Exactly solvable pieces for the spin-3/2 Heisenberg model on the diamond-decorated face-centred cubic lattice, J = (1, 1)

Spins 3/2 sit on the infinite face-centred cubic lattice with every bond replaced by a bonded pair of sites, each joined to both its ends. Its 3D cell has 13 sites (A, B1 to B12), and B1(0,−1,0) is B1 shifted by (0,−1,0) cells. Each cell's 30 bonds form two symmetry classes:
class 1, J₁ = 1: A–B1, A–B1(0,−1,0), A–B2, A–B2(0,1,1), A–B3, A–B3(1,0,1), A–B4, A–B4(1,−1,0), A–B5, A–B5(0,0,−1), A–B6, A–B6(1,−1,0), A–B7, A–B7(−1,0,0), A–B8, A–B8(0,1,1), A–B9, A–B9(−1,0,0), A–B10, A–B10(0,0,−1), A–B11, A–B11(1,0,1), A–B12, A–B12(0,−1,0) (making a connected net)
class 2, J₂ = 1: B1–B12, B2–B8, B3–B11, B4–B6, B5–B10, B7–B9 (making dimers)
H = Σ J Sᵢ·Sⱼ counts each bond once, with ħ = 1. Bound the ground-state energy per site, e.

Decimal bounds are rounded outwards (lower ones down, upper ones up). Gaps and percentages come from the printed numbers.

Let cₖ be the mean of ⟨S·S⟩ over class k. The classes have 24/13 and 6/13 bonds per site, so e = (24/13)c₁ + (6/13)c₂. An operator inequality on a small piece, averaged over its symmetry copies, constrains c₁ and c₂ in any state. Minimizing e under such constraints gives a lower bound. A piece's sites are numbered as listed, and a sum of spins shares its letter with its quantum number.

Single bonds allow −15/4 ≤ c₁, c₂ ≤ 9/4, so e ≥ −225/26, with the optimum c = (−15/4, −15/4).

Stars.
(a) On the three-arm star {B1, A, B12, A(0,1,0)}, K = S₂+S₃+S₄ and T = S₁+K give S₁·K = (1/2)T(T+1) − (1/2)K(K+1) − 15/8, with minimum −33/4 at (K, T) = (9/2, 3) (next −27/4 at (7/2, 2), then −21/4 at (5/2, 1)). Its bonds 1–2, 1–4 (class 1) and 1–3 (class 2) give 2c₁ + c₂ ≥ −33/4, which the last optimum's −45/4 violates.
(b) On the 24-arm star {A, B1, B2, B3, B4, B5, B6, B7, B8, B9, B10, B11, B12, B1(0,−1,0), B5(0,0,−1), B7(−1,0,0), B9(−1,0,0), B10(0,0,−1), B12(0,−1,0), B2(0,1,1), B3(1,0,1), B4(1,−1,0), B6(1,−1,0), B8(0,1,1), B11(1,0,1)}, K = S₂+…+S₂₅ and T = S₁+K give S₁·K = (1/2)T(T+1) − (1/2)K(K+1) − 15/8, with minimum −111/2 at (K, T) = (36, 69/2) (next −54 at (35, 67/2), then −105/2 at (34, 65/2)). Its 24 bonds of class 1 give 24c₁ ≥ −111/2, which the last optimum's −90 violates.
By (a) and (b), e = (6/13)(2c₁ + c₂) + (1/26)(24c₁) ≥ −99/26 − 111/52 = −309/52, now at c = (−37/16, −29/8).

Simplices.
(c) On the triangle {A, B1, B12}, T = S₁+S₂+S₃ gives S₁·S₂ + S₁·S₃ + S₂·S₃ = (1/2)T(T+1) − 45/8, with minimum −21/4 at T = 1/2 (next −15/4 at 3/2, then −5/4 at 5/2). Its bonds 1–2, 1–3 (class 1) and 2–3 (class 2) give 2c₁ + c₂ ≥ −21/4, which the last optimum's −33/4 violates.
By (b) and (c), e = (1/26)(24c₁) + (6/13)(2c₁ + c₂) ≥ −111/52 − 63/26 = −237/52, now at c = (−37/16, −5/8).

Complete multipartite pieces.
(d) On the square {A, A(1,0,0), B7, B9} (opposite corners first), K = S₁+S₂, L = S₃+S₄ and T = K+L give K·L = (1/2)T(T+1) − (1/2)L(L+1) − (1/2)K(K+1), with minimum −12 at (K, L, T) = (3, 3, 0) (next −11 at (3, 3, 1)). Its four bonds of class 1 give 4c₁ ≥ −12, which the last optimum's −37/4 satisfies.
They gain nothing, as c = (−37/16, −5/8) still satisfies the one inequality kept for these pieces.

Pieces with weighted inner bonds.
(e) On the braced square {A, A(1,0,0), B7, B9}, K = S₁+S₂, L = S₃+S₄ and T = K+L give 3K·L + 4S₃·S₄ = (3/2)T(T+1) + (1/2)L(L+1) − (3/2)K(K+1) − 15, with minimum −27 at (K, L, T) = (3, 2, 1) and (3, 3, 0) (next −24 at (3, 3, 1)). Its bonds 1–3, 1–4, 2–3, 2–4 (class 1) and 3–4 (class 2), counted with their weights, give 12c₁ + 4c₂ ≥ −27, which the last optimum's −121/4 violates.
By (b) and (e), e = (1/52)(24c₁) + (3/26)(12c₁ + 4c₂) ≥ −111/104 − 81/26 = −435/104, now at c = (−37/16, 3/16).

Trial states give upper bounds.
Put B1, B2, B3, B4, B5, B6, B7, B8, B9, B10, B11 and B12 down and A up in every cell. Then 24 of 24 and 0 of 6 bonds are antiparallel, so c = (−9/4, 9/4) and e ≤ −81/26 < −3.1153.
On each antiparallel bond, with i up and j down, now apply exp(−2iθ SˣᵢSʸⱼ), and write s = sin θ, u = cos θ. These gates commute, and a partner of spin S shortens a site's mean spin by u^(2S). Summing 2S over a site's partners gives m = 72 (A) and 6 (B1, B2, B3, B4, B5, B6, B7, B8, B9, B10, B11, B12). With g = uᵐ⁻¹, a gated bond's ⟨S·S⟩ is multiplied by gᵢgⱼ + s(gᵢ + gⱼ), and any other's by u^(2S) for each partner that its ends don't share:
  c₁ = −(9/4)u⁷⁶ − (9/4)su⁵ − (9/4)su⁷¹
  c₂ = 9/4
At s = 0.03, c ≈ (−2.3070, 2.25) and e ≤ −3.2206.

Each row keeps the pieces above it, except in the last column. Gaps run from the exact fractions above to the −3.2206 of the gated state, relative to its magnitude.
pieces added | inequalities kept for these pieces (the strongest for each left side) | e ≥ | gap | e ≥ from these and single bonds
single bonds | 4 | −8.6539 | 169% | −8.6539
stars | 3 | −5.9424 | 85% | −5.9424
simplices | 1 | −4.5577 | 42% | −5.8847
complete multipartite pieces | 1 | −4.5577 | 42% | −7.2693
pieces with weighted inner bonds | 23 | −4.1827 | 30% | −4.5000
The last column also rests on:
  for simplices, e = (12/13)c₁ + (6/13)(2c₁ + c₂) ≥ −45/13 − 63/26 = −153/26
  for complete multipartite pieces, e = (6/13)c₂ + (6/13)(4c₁) ≥ −45/26 − 72/13 = −189/26
  for pieces with weighted inner bonds, e = (2/13)(−c₂) + (2/13)(12c₁ + 4c₂) ≥ −9/26 − 54/13 = −9/2
Of the inequalities kept in all rows together, 23 aren't printed above, as no bound in the table needs them.

So −4.1827 ≤ e ≤ −3.2206. The gated state leaves slack 0.1320 in (b) and 8.3160 in (e). Multiplied by 1/52 and 3/26, that is 0.3% and 99.7% of the gap of 0.9621. With e ≤ −3.2206, the inequalities above force −2.313 ≤ c₁ ≤ −0.863; c₂ ≥ −3.523.

Varying J₂ alone also uses:
  4c₁ + 2c₂ ≥ −19/2, from weights 2 (3–4) and 1 (1–3, 1–4, 2–3, 2–4) on the braced square {A, A(1,0,0), B7, B9}
The bound is then a broken line:
J₂ | optimal c | e ≥
0 to 4/3 | (−37/16, 3/16) | −111/26 + (9/104)J₂
4/3 to 2 | (−2, −3/4) | −48/13 − (9/26)J₂